Temple's bound for H₅⁴⁺ as a piece of the body-centred cubic lattice

Nuclei 1–5, each of charge 1, are fixed at (0,0,1), (1,1,0), (1,1,2), (2,2,1) and (2,2,3), in units of 2.5/√3. An electron in ℝ³, at distances r₁, …, r₅ from them, has H = −½Δ − 1/r₁ − … − 1/r₅ in atomic units. We enclose its ground energy E from a trial function's mean ⟨H⟩ and variance σ².

Bounds are rounded outwards (lower ones down, upper ones up), and gaps come from the printed numbers. Each basis's ⟨H⟩ and Eckart's numerator are rounded up, and ρ and Eckart's denominator down.

The point group is Cs, and no two sites are equivalent. The distances, which the sums use unrounded, are
site | to 1 | to 2 | to 3 | to 4 | to 5 | others' charge/distance, summed | ⟨H⟩ in its 1s orbital
1 | 0 | 2.5 | 2.5 | 4.08 | 5 | 1.24 | −1.73
2 | 2.5 | 0 | 2.89 | 2.5 | 4.79 | 1.36 | −1.83
3 | 2.5 | 2.89 | 0 | 2.5 | 2.5 | 1.55 | −2.01
4 | 4.08 | 2.5 | 2.5 | 0 | 2.89 | 1.39 | −1.87
5 | 5 | 4.79 | 2.5 | 2.89 | 0 | 1.16 | −1.64

The ground state has no node, so the group leaves it unchanged, and all trial functions below are invariant too. If ρ is at most the next level of that symmetry, then ⟨(H−E)(H−ρ)⟩ ≥ 0, so E ≥ ⟨H⟩ − σ²/(ρ − ⟨H⟩) once ⟨H⟩ < ρ. Birman–Schwinger with N Sturmian shells on each of the 5 sites and a bounded tail certifies these floors under the first three such levels:
N | lowest | second | third | time
2 | −2.82 | −2.75 | −2.73 | 30 ms
4 | −2.23 | −1.94 | −1.89 | 40 ms
6 | −2.19 | −1.85 | −1.80 | 80 ms
8 | −2.18 | −1.83 | −1.78 | 0.4 s
11 | −2.172 | −1.820 | −1.769 | 3.0 s
So take ρ = −1.82.

As a first trial function u, add up
4e^(−r₁²);
e^(−0.12r₂²) + 5e^(−r₂²);
3e^(−0.12r₃²) + 10e^(−r₃²);
e^(−0.12r₄²) + 6e^(−r₄²);
−e^(−0.12r₅²) + 3e^(−r₅²).
With T = −½Δ and V = T − H, normalized u has ⟨T⟩ = 0.429, ⟨V⟩ = 2.474, ‖Tu‖² = 0.774, 2⟨Tu,Vu⟩ = 3.187 and ⟨V²⟩ = 7.092. So ⟨H⟩ is in [−2.045, −2.044] and σ² = ‖Hu‖² − ⟨H⟩² ≈ 0.774 − 3.187 + 7.092 − 4.182, from unrounded integrals, is at most 0.499, which gives E ≥ −2.045 − 0.499/0.224 ≥ −4.28.

Now give each site Gaussians with exponents 0.025×2.5ʲ, j = 0–31 for s, 1–10 for p, 1–6 for d and 2–4 for f, and keep their combinations of that symmetry; the interval integrals take 9.1 s. Temple uses the Ritz vector, and Lehmann's bound is Temple's maximized over the basis, which grows in j or in angular momentum, whichever gives the smaller σ². The split is the percentage of σ² within 0.12 of a site, from 0.12 to 1.2, and beyond 1.2 (uncertified).
basis | size | ⟨H⟩ | σ² ≤ | split | Temple | Lehmann | its gap/(−E)
s, j≤3 | 20 | −2.087 | 0.385 | 35/52/13 | −3.53 | −3.42 | 61%
s, j≤6 | 35 | −2.132 | 0.264 | 71/19/10 | −2.98 | −2.86 | 34%
s, j≤10 | 55 | −2.134 | 0.0958 | 46/26/28 | −2.44 | −2.41 | 13%
sp, j≤10 | 155 | −2.167 | 0.0433 | 90/5/5 | −2.30 | −2.29 | 5.7%
sp, j≤15 | 180 | −2.1675 | 0.00809 | 51/23/26 | −2.191 | −2.190 | 1.0%
sp, j≤20 | 205 | −2.1675 | 0.00442 | 11/41/48 | −2.181 | −2.179 | 0.53%
spd, j≤20 | 295 | −2.16861 | 0.000820 | 53/26/21 | −2.1710 | −2.1706 | 0.092%
spd, j≤25 | 320 | −2.168617 | 0.000456 | 16/46/38 | −2.16993 | −2.16951 | 0.041%
spdf, j≤25 | 380 | −2.168657 | 0.000122 | 45/32/23 | −2.16901 | −2.16890 | 0.011%
spdf, j≤31 | 410 | −2.168657 | 8.22×10⁻⁵ | 18/48/34 | −2.16890 | −2.16879 | 0.0061%
In the last row Temple's bound is 8.22×10⁻⁵/0.349 ≈ 0.00024 under ⟨H⟩, and beats the Sturmian floor −2.172.

Raising the top exponent from 238 to 23283 divides σ² by 5.4 and lifts Temple's bound by 0.11, while the unrounded ⟨H⟩ moves by 6×10⁻⁶. A missing cusp costs variance in proportion to (charge × ψ)² at the site. The best ψ has |ψ| = 0.16 at {1}, |ψ| = 0.23 at {2}, |ψ| = 0.43 at {3}, |ψ| = 0.27 at {4} and |ψ| = 0.11 at {5}, which, counting every site, predicts shares of 7%, 15%, 53%, 21% and 4% (rounded to total 100%); within 0.12 of the sites, the row sp, j≤10 has 7%, 16%, 53%, 21% and 3% (rounded to total 100%).

Leaving out some of the 410 functions moves the two unrounded bounds as follows:
left out | ⟨H⟩ rises by | Lehmann falls by
j>10 | 6.1×10⁻⁶ | 0.11
exponents up to 0.0625 | 3.5×10⁻⁷ | 3.6×10⁻⁶
p | 0.0010 | 0.015
d | 0.00082 | 0.0071
f | 4.0×10⁻⁵ | 0.00061
those on {1} | 0.0036 | 0.0022
those on {2} | 0.0082 | 0.0040
those on {3} | 0.028 | 0.038
those on {4} | 0.012 | 0.013
those on {5} | 0.0017 | 0.0011

The second level's floor from N = 2, −2.75, is under E itself and can't serve as ρ. With ρ = −1.94 from N = 4, Temple's last gap would be 0.00036 in place of 0.00024. Lehmann's method with two levels under ρ = −1.77 gives E ≥ −2.16877. Its floor for the second level of this symmetry, with the second Ritz value, puts that level in [−1.81580, −1.81519], which is [0.35285, 0.35358] above E. By Eckart's inequality, at most (⟨H⟩ − E)/(ρ − E) ≤ 0.00012/0.348 ≤ 0.00035 of the last Ritz vector's squared norm lies outside the true state. Altogether −2.16877 ≤ E ≤ −2.168657.